A ring of 12 squares around 2/5 of a flux quantum

· A B C D
E F ○ G H
I J K L ·

A flux f = 2/5 threads the hole ○, and the lettered unit squares are field-free, with Neumann walls. Bound the lowest eigenvalue λ₁ of the continuum magnetic Laplacian.

Bounds, including those on the difference between two levels, are rounded outwards (lower ones down, upper ones up). Gaps and that difference come from the printed bounds.

For an upper bound, let ψ have constant modulus, and let its phase change only across the strips from the hole to the outside: B and K of length 1; EF and GH of length 2. They add like resistors, to Σ1/length = 3, so λ₁ ≤ (4π/5)²/(12×3) ≤ 0.176.

From below, split ψ into its means on the squares and a remainder, which costs at least π². That gives 1/λ₁ ≤ 1/a + 1/π², where a is the lowest level of the squares' graph Laplacian, with the phase 4π/5 on JK. Less 0.0675, that matrix has these Gaussian pivots:

square | neighbours | diagonal | pivot
A | B F | 1.9325 | 1.933
B | A C | 1.9325 | 1.415
C | B D G | 2.9325 | 2.226
D | C H | 1.9325 | 1.483
E | F I | 1.9325 | 1.933
F | A E J | 2.9325 | 1.630
G | C H L | 2.9325 | 2.319
H | D G | 1.9325 | 0.502
I | E J | 1.9325 | 1.238
J | F I K | 2.9325 | 0.816
K | J L | 1.9325 | 0.707
L | G K | 1.9325 | 0.00028

All 12 are positive, so a > 0.0675 and λ₁ ≥ 0.0670. On Crouzeix–Raviart triangles of diameter h:

h | edges | Liu's bound | linear Ritz | gap/Ritz | time
1 | 82 | 0.076 | 0.102 | 25% | 20 ms
1/2 | 308 | 0.0827 | 0.0930 | 11% | 30 ms
1/4 | 1192 | 0.0855 | 0.0896 | 4.6% | 60 ms
1/8 | 4688 | 0.0867 | 0.0884 | 1.9% | 0.2 s

Given Liu's bound on a higher level, Lehmann–Goerisch with quartic elements encloses two.

f | graph bound | given | λ₁ | λ₂ | strips' bound
1/16 | 0.00170 | λ₃ ≥ 0.854 | 0.002226 to 0.002227 | 0.3350 to 0.3351 | π²/2304 ≤ 0.00429
1/8 | 0.00681 | λ₃ ≥ 0.873 | 0.008879 to 0.008880 | 0.3187 to 0.3188 | π²/576 ≤ 0.0172
1/4 | 0.0269 | λ₃ ≥ 0.936 | 0.03509 to 0.03511 | 0.2643 to 0.2645 | π²/144 ≤ 0.0686
3/8 | 0.0592 | λ₃ ≥ 1.01 | 0.07732 to 0.07734 | 0.1979 to 0.1980 | π²/64 ≤ 0.155
2/5 | 0.0670 | λ₃ ≥ 1.03 | 0.08750 to 0.08751 | 0.1845 to 0.1846 | 4π²/225 ≤ 0.176
7/16 | 0.0793 | λ₃ ≥ 1.05 | 0.1037 to 0.1038 | 0.1647 to 0.1648 | 49π²/2304 ≤ 0.210
1/2 | 0.100 | λ₃ ≥ 1.09 | 0.133061 to 0.133068 | 0.133061 to 0.133068 | π²/36 ≤ 0.275

At f = 1/2 they differ by at most 0.006%.